Band bottom of a centred rectangular array of quantum dots with plane group cm

A particle in the infinite continuum has H = −∇²/(4π²) + V. The cell is spanned by perpendicular vectors of lengths 1 and 1.5, with the extra translation (1/2, 1/2). With centres in fractional coordinates, V = −10 in a square of side 0.22 (parallel to the axes) centred at (0, 0.6); V = −10 in a square of side 0.34 (parallel to the axes) centred at (0, 0); and V = 0 elsewhere. Bound its least energy E₀.

Bounds are rounded outwards (lower ones down, upper ones up), and each term in a sum's upper bound is rounded up. Percentage widths come from the printed numbers.

The squares fill f = 2×0.22²/1.5 ≈ 0.064533 and 2×0.34²/1.5 ≈ 0.154133 of the cell. So ⟨V⟩ ≈ −2.187, its variance is σ² ≈ 17.09, and −10 ≤ E₀ ≤ −2.18. Wave vectors are listed in the reciprocal basis, so exp(2πi G·r) is periodic for integers G = (h, j) with h + j even, and |G|² = h² + (4/9)j². The ground state is periodic, and every wave but the constant has kinetic energy t = |G|² ≥ 13/9. Temple's bound fails, since 13/9 − 10 doesn't exceed ⟨V⟩. Capping all those t at 13/9 lowers H to 13/9 + V minus 13/9 times the projector on the constant. So E is a lower bound if 13/9 + V − E is positive, with harmonic mean at least 13/9. At E = −8.92 that mean is 1/(0.064533/(13/9 − 1.08) + 0.154133/(13/9 − 1.08) + 0.781334/(13/9 + 8.92)) ≈ 1.481.

The Fourier coefficients are V(G) = Σ V f F S, where F is the product of sin x/x at x = π × side × each Cartesian component of G, and S is the mean of exp(−2πi G·r) over the centres. Let w sum |V(G)|² over a set of equivalent G, so that by Parseval the w total σ². Off the constant, H ≥ t − 10, so by the Schur complement any E below −77/9 with Σ w/(t − 10 − E) ≤ ⟨V⟩ − E is a lower bound. Try E = −9.5, with F and w calculated from unrounded values:

G | count | t | F | S | w | w/(t − 0.5) ≤
(1, 1) | 4 | 13/9 | 0.890, 0.753 | −0.809 + 0.588i, 1 | 2.392 | 2.533
(0, 2) | 2 | 16/9 | 0.864, 0.695 | 0.309 − 0.951i, 1 | 3.653 | 2.859
(2, 0) | 2 | 4 | 0.711, 0.395 | 1, 1 | 2.280 | 0.652
(1, 3) | 4 | 5 | 0.655, 0.324 | 0.309 + 0.951i, 1 | 2.237 | 0.498
(2, 2) | 4 | 52/9 | 0.614, 0.275 | 0.309 − 0.951i, 1 | 1.759 | 0.334
(0, 4) | 2 | 64/9 | 0.523, 0.101 | −0.809 − 0.588i, 1 | 0.1057 | 0.016
(3, 1) | 4 | 85/9 | 0.408, −0.018 | −0.809 + 0.588i, 1 | 0.327 | 0.037
(2, 4) | 4 | 100/9 | 0.371, 0.040 | −0.809 − 0.588i, 1 | 0.149 | 0.015

The remaining 4.19, or 25% of σ², has t ≥ 109/9 and adds at most 0.361. The total, 7.305, is under ⟨V⟩ − E ≥ 7.313, so E₀ ≥ −9.5, which is worse than −8.92.

Now keep all waves below t = Λ, and write [g] for a function's matrix in them. Schur's bound subtracts ([V²] − [V]²)/(Λ − 10 − E) from [V]. Capping the kinetic energy at Λ replaces [V] by [1/(Λ + V − E)]⁻¹ − Λ + E, since a positive g is at least [1/g]⁻¹. Either way, E is a lower bound if t plus that matrix has no eigenvalue below E.

waves | Λ | Ritz (upper) | Schur | capped | width/(⟨V⟩ − E₀) | time
1 | 13/9 | −2.18 | −10.59 | −8.92 | 128% | 4 ms
7 | 4 | −5.68 | −10.46 | −8.08 | 45% | 6 ms
23 | 100/9 | −7.32 | −7.90 | −7.64 | 6.1% | 7 ms
69 | 277/9 | −7.445 | −7.520 | −7.506 | 1.2% | 18 ms
201 | 85 | −7.459 | −7.475 | −7.474 | 0.28% | 0.1 s
597 | 256 | −7.4633 | −7.4663 | −7.4663 | 0.057% | 2.1 s

So −7.4663 ≤ E₀ ≤ −7.4633. From 69 waves on, the width falls about as Λ^−1.4. The Ritz state has kinetic energy 1.9, and 0.010% and 94% of its weight in the two sets of squares, which fill 6.5% and 15%.

Second-order perturbation theory has Σw/t ≈ 1.656 + 2.055 + 0.570 + 0.447 + 0.304 + 0.015 + 0.035 + 0.013, plus at most 0.346. Its energy, in [−7.63, −7.28], isn't placed on either side of E₀ by these bounds.

At other strengths:

V scaled by | ⟨V⟩ | capped, one wave | E₀ from 201 waves
−1 | 2.19 | 0.28 | [0.591, 0.596]
0.25 | −0.55 | −1.57 | [−1.024, −1.021]
1 | −2.19 | −8.92 | [−7.474, −7.459]
4 | −8.75 | −38.89 | [−36.773, −36.700]